Weighted cluster bounds for the Hubbard model on the dimerized chain at n = 1

Spin-½ electrons move on an infinite one-dimensional lattice with sites A and B in each cell. Each cell's bonds, with the far end's cell offset in brackets, are of two types:
  α (strong): A–B, with t = 1
  β (weak): B–A(1), with t = 0.3
Each site has two bonds.

  H = −Σ_bonds t T_ij + Σ_sites (U/2) q_i²,

with T_ij = Σ_σ (c†_iσ c_jσ + h.c.) and q_i = n_i − 1. Here U = 2. There is n = 1 electron per site, and e is the ground-state energy per site. How well do clusters of 2 to 8 sites, and stars, bound e from below?

Bounds are rounded outwards (lower ones down, upper ones up), and levels are rounded down unless marked “about”. Unless stated otherwise, gaps and percentages come from the printed numbers.

Single bonds. Sharing each site's terms equally among its bonds writes H as a sum of two-site operators h.
  α, 1 per cell: h = −T_12 + 0.5(q_1² + q_2²). Its covalent and even ionic singlets form [[0, −2], [−2, 1]]. With N = 0 to 4 electrons the lowest levels are 1, −0.5, 0.5 − 0.5√17 ≥ −1.5616, −0.5 and 1.
  β, 1 per cell: h = −0.3 T_12 + 0.5(q_1² + q_2²). Its covalent and even ionic singlets form [[0, −0.6], [−0.6, 1]]. The levels are 1, 0.2, 0.5 − 0.1√61 ≥ −0.2811, 0.2 and 1.
The minima add, so e ≥ [−1.5616 − 0.2811]/2 ≥ −0.9214.

Stars. Give each site its own terms and half of each of its bonds. Its neighbours then enter through a single orbital 2, with hopping ½√(Σt²).
  Σt² = 1² + 0.3², so h = −√0.2725 T_12 + q_1², with lowest levels 1, 0.5 − 0.05√209 ≥ −0.2229, 0.5 − 0.1√134 ≥ −0.6576, 0.5 − 0.05√209 ≥ −0.2229 and 1 for N = 0 to 4.
So e ≥ 2 × (−0.6576)/2 = −0.6576.

Upper bounds come from trial states. Uncorrelated sites, filled at random so as to minimize just the on-site terms, have energy 0. A Hartree–Fock state (local spins up to 0.11, hardly any net spin) gives e ≤ −0.522860. Matrix-product states of bond dimension 16 and 40 give e ≤ −0.635608 and −0.635621. A gap is the distance from a lower bound to −0.635621, relative to the energy 0.635621 gained over the uncorrelated sites.

Anderson's clusters. Averaging a ground state over the lattice's symmetries keeps its energy and gives equivalent terms equal means. All sites are equivalent. So if a cluster operator h has the same total coefficient, for each type of term, as one cell of H, then 2e = ⟨h⟩, which is at least the lowest level λ of h over all sectors of particle number and Sᶻ. Particle–hole symmetry makes a chemical potential unnecessary. A cluster's means refer to the lowest state of h, or to a mixture if there are several. The table gives the lower bound on e when each total is shared equally, and when the shares are optimized. Sites are named by position, so B1 is site B of cell 1.
row | sites | bonds | largest sector | equal weights | optimized | gap | seconds
(a) | A0 B0 A1 | 1α 1β | 9 | −0.746557 | −0.653067 | 2.7% | <0.1
(b) | A0 B0 A1 B1 | 2α 1β | 36 | −0.653482 | −0.651125 | 2.4% | <0.1
(c) | A0 B0 A1 B1 A2 | 2α 2β | 100 | −0.698340 | −0.637691 | 0.33% | 0.2
(d) | A0 B0 A1 B1 A2 B2 | 3α 2β | 400 | −0.644607 | −0.637496 | 0.29% | 0.2
(e) | A0 B0 A1 B1 A2 B2 A3 | 3α 3β | 1225 | −0.679368 | −0.635988 | 0.058% | 1
(f) | A0 B0 A1 B1 A2 B2 A3 B3 | 4α 3β | 4900 | −0.641612 | −0.635965 | 0.054% | 8
With equal weights (c) and (e) each lose to some smaller cluster. Optimized, (c) with 5 sites beats every equal-weight row.

Number the sites as listed, from 1. Row (a) has bonds α 12, β 23. Its optimized weights round to
  h = −T_12 − 0.3 T_23 + 0.65 q_1² + 1.35 q_2².
With 0, 1, 2, … electrons the lowest levels are about 2.00, −0.09, −1.304, −1.307, −1.304, −0.09, 2.00. The proved minimum gives e ≥ −1.306974/2 = −0.653487. A separate certificate, not shown, has less rounded coefficients, and its own minimum over all particle numbers gives −0.653067.

Row (c) has bonds α 12 34, β 23 45. Its optimized weights round to
  h = −0.12 T_12 − 0.88 T_34 − 0.16 T_23 − 0.14 T_45 + 0.04 q_1² + 0.2 q_2² + 0.9 q_3² + 0.86 q_4².
The levels are about 2.00, 0.23, −0.89, −1.15, −1.275, −1.276, −1.275, −1.15, −0.89, 0.23, 2.00. The proved minimum gives e ≥ −1.275511/2 ≥ −0.637756. A separate certificate with less rounded coefficients gives −0.637691.

Row (d) has bonds α 12 34 56, β 23 45. Its optimized weights round to
  h = −0.13(T_12 + T_56)/2 − 0.87 T_34 − 0.3(T_23 + T_45)/2 + 0.26(q_2² + q_5²)/2 + 1.74(q_3² + q_4²)/2.
The levels are about 2.00, 0.25, −0.86, −1.03, −1.17, −1.228, −1.275, −1.228, −1.17, −1.03, −0.86, 0.25, 2.00. The proved minimum gives e ≥ −1.275007/2 ≥ −0.637504. A separate certificate with less rounded coefficients gives −0.637496.

Row (e) has bonds α 12 34 56, β 23 45 67. In its certificate, h is the sum over rows of the coefficient times the average of the operators.
operators | equal share | mean at equal shares (uncertified) | optimized coefficient, rounded
T_ij on α bonds, total −1:
  T_12 | 1/3 | 1.83 | −0.016
  T_34 | 1/3 | 1.81 | −0.504
  T_56 | 1/3 | 1.80 | −0.48
T_ij on β bonds, total −0.3:
  T_23 | 1/3 | 0.25 | −0.077
  T_45 | 1/3 | 0.25 | −0.153
  T_67 | 1/3 | 0.31 | −0.07
q_i², total 2:
  q_1² | 1/7 | 0.30 | 0.001
  q_2² | 1/7 | 0.31 | 0.032
  q_3² | 1/7 | 0.31 | 0.461
  q_4² | 1/7 | 0.31 | 0.546
  q_5² | 1/7 | 0.31 | 0.526
  q_6² | 1/7 | 0.31 | 0.434
  q_7² | 1/7 | 0.02 | 0
The levels are about 2.00, 0.92, −0.04, −0.68, −1.22, −1.258, −1.272, −1.272, −1.272, −1.258, −1.22, −0.68, −0.04, 0.92, 2.00. The proved minimum gives e ≥ −1.272018/2 = −0.636009. A separate certificate with less rounded coefficients gives −0.635988. Equal weights let ⟨q_6²⟩ exceed ⟨q_7²⟩ by 0.29, and the optimum brings both to about 0.28. Site 1 ends up nearly unused.

Reweighting (e) gains 0.043380, or 99.2% of its gap at equal weights. By the unrounded bounds of separate runs, reweighting only q_i² gives 87% of that gain and only T_ij gives 1%.

Result: −0.635965 ≤ e ≤ −0.635621, a gap of 0.054%. The lower bound comes from row (f), by a separate certificate that is not shown. The best mean-field energy found, −0.522860, is too high by 0.112761 to 0.113105.